A correlation in the Ising antiferromagnet in a field on the checkerboard lattice

The infinite checkerboard lattice has sites A and B in each cell (x,y). The bonds are A–A(1,0), A–B, A–B(1,0), A–B(0,−1), A–B(1,−1), B–B(0,1) and their translates, where a bare letter means cell 0. Each site has a spin + or −, and δᵢⱼ is 1 for equal spins and 0 otherwise, while uᵢ is 1 for + and 0 for −. The Boltzmann weight has a factor (2/3)^δᵢⱼ for each bond and 2^uᵢ for each site. Up to a shift of the energy's zero, that is H = −ΣJσᵢσⱼ − hΣσᵢ with βJ = −0.203 and βh = 0.347. Bound ⟨δᵢⱼ⟩ on sites A and B(1,−1), averaged over the lattice's symmetries, in any periodic Gibbs state.

Bounds are rounded outwards (lower ones down, upper ones up), and the gaps between them come from the printed numbers.

Averaging over lattice symmetries keeps a state Gibbs. In a Gibbs state any finite set of free sites has Boltzmann probabilities given its boundary (the Dobrushin–Lanford–Ruelle equations), but the boundary's distribution is unknown. So any quantity's average lies between its least and greatest conditional mean, and terms that average to zero by symmetry may be added to it first. The tables give these conditional means, with one boundary state for each distinct row of means, and in each ⟨X⟩ is the wanted average.

Let site 0 = A be free, with the boundary 1 = A(1,0), 2 = A(−1,0), 3 = B, 4 = B(1,0), 5 = B(0,−1), 6 = B(1,−1). Take X = (δ₀₃ + δ₀₄ + δ₀₅ + δ₀₆)/4, Y = (δ₀₁ + δ₀₂)/2, V = (δ₃₅ + δ₄₆)/2 and W = (δ₁₄ + δ₁₆ + δ₂₃ + δ₂₅)/4. By symmetry ⟨Y⟩ = ⟨V⟩ and ⟨X⟩ = ⟨W⟩.
boundary | odds +:− | X | Y | V | W | X − (4/9)(Y − V) + (1/12)(X − W) | X + (1/16)(Y − V) − (1/8)(X − W)
++++++ | 128:729 | 128/857 | 128/857 | 1 | 1 | 0.457 | 0.203
+++++− | 32:81 | 177/452 | 32/113 | 1/2 | 3/4 | 0.458 | 0.423
++++−− | 8:9 | 1/2 | 8/17 | 0 | 1/2 | 0.291 | 0.529
+++−+− | 8:9 | 1/2 | 8/17 | 1 | 1/2 | 0.735 | 0.467
+++−−− | 2:1 | 5/12 | 2/3 | 1/2 | 1/4 | 0.356 | 0.406
++−−−− | 9:2 | 2/11 | 9/11 | 1 | 0 | 5/18 | 0.148
+−++++ | 32:81 | 32/113 | 1/2 | 1 | 1/2 | 0.487 | 0.279
+−+++− | 8:9 | 33/68 | 1/2 | 1/2 | 1/4 | 0.505 | 0.456
+−++−+ | 8:9 | 33/68 | 1/2 | 1/2 | 3/4 | 0.463 | 0.518
+−++−− | 2:1 | 1/2 | 1/2 | 0 | 1/2 | 5/18 | 17/32
+−+−+− | 2:1 | 1/2 | 1/2 | 1 | 0 | 0.764 | 0.406
+−+−−− | 9:2 | 15/44 | 1/2 | 1/2 | 1/4 | 0.348 | 0.330
+−−+−+ | 2:1 | 1/2 | 1/2 | 1 | 1 | 0.681 | 17/32
+−−+−− | 9:2 | 15/44 | 1/2 | 1/2 | 3/4 | 0.307 | 0.392
+−−−−− | 81:8 | 8/89 | 1/2 | 1 | 1/2 | 0.278 | 0.110
−−++++ | 8:9 | 8/17 | 9/17 | 1 | 0 | 0.719 | 0.382
−−+++− | 2:1 | 7/12 | 1/3 | 1/2 | 1/4 | 0.685 | 17/32
−−++−− | 9:2 | 1/2 | 2/11 | 0 | 1/2 | 0.419 | 0.511
−−+−+− | 9:2 | 1/2 | 2/11 | 1 | 1/2 | 0.864 | 0.449
−−+−−− | 81:8 | 105/356 | 8/89 | 1/2 | 3/4 | 0.439 | 0.326
−−−−−− | 729:32 | 32/761 | 32/761 | 1 | 1 | 0.388 | 0.102
X − (4/9)(Y − V) + (1/12)(X − W) is least at ++−−−− and +−++−−, so ⟨X⟩ ≥ 5/18. X + (1/16)(Y − V) − (1/8)(X − W) is greatest at +−++−−, +−−+−+ and −−+++−, so ⟨X⟩ ≤ 17/32.

Using every such identity gives a linear program for the boundary states' probabilities. Each row below adds one set of free sites, which replaces any that it contains. Gaps are relative to |⟨δᵢⱼ⟩ − 1/2|, the distance from random states, which is 0.0567 at the last row's midpoint.
region added | unknowns | ⟨δᵢⱼ⟩ ≥ | ⟨δᵢⱼ⟩ ≤ | gap | time
each single site | 24 | 0.376 | 0.519 | 252% | <0.01 s
B(0,−1), A | 136 | 0.428 | 0.460 | 56% | 0.03 s
A, A(1,0) | 220 | 0.434 | 0.455 | 37% | 0.06 s
A, B, A(0,1) | 356 | 0.434 | 0.455 | 37% | 0.1 s
B(1,−1), A, A(1,0) | 816 | 0.436 | 0.455 | 34% | 0.9 s
A, B, B(1,0), A(0,1) | 587 | 0.436 | 0.455 | 34% | 0.5 s
A, B, A(1,0), B(1,0), A(0,1) | 1,024 | 0.4407 | 0.4461 | 9.5% | 5 s
A, B, A(1,0), B(1,0), A(0,1), A(1,1) | 1,056 | 0.4407 | 0.4461 | 9.5% | 4 s
A, B, B(1,0), A(0,1), B(0,1), B(1,1), A(0,2) | 288 | 0.4407 | 0.4460 | 9.3% | 0.5 s

In row 4, the range is [0.283, 0.766] from one region and its own symmetries alone, [0.349, 0.582] with identities between single sites and [0.433, 0.457] with those between pairs. The largest shifts, in total variation, that each neighbour alone can cause in a site's distribution sum to as much as 6×10/51 ≈ 1.18, so Dobrushin's criterion does not apply. With the weight (2/3)^(δᵢⱼ) changed to w^(δᵢⱼ), row 4 gives [0.354, 0.418] at w = 1/3, [0.397, 0.428] at w = 1/2, [0.474, 0.484] at w = 4/5 and [0.501, 0.506] at w = 7/8.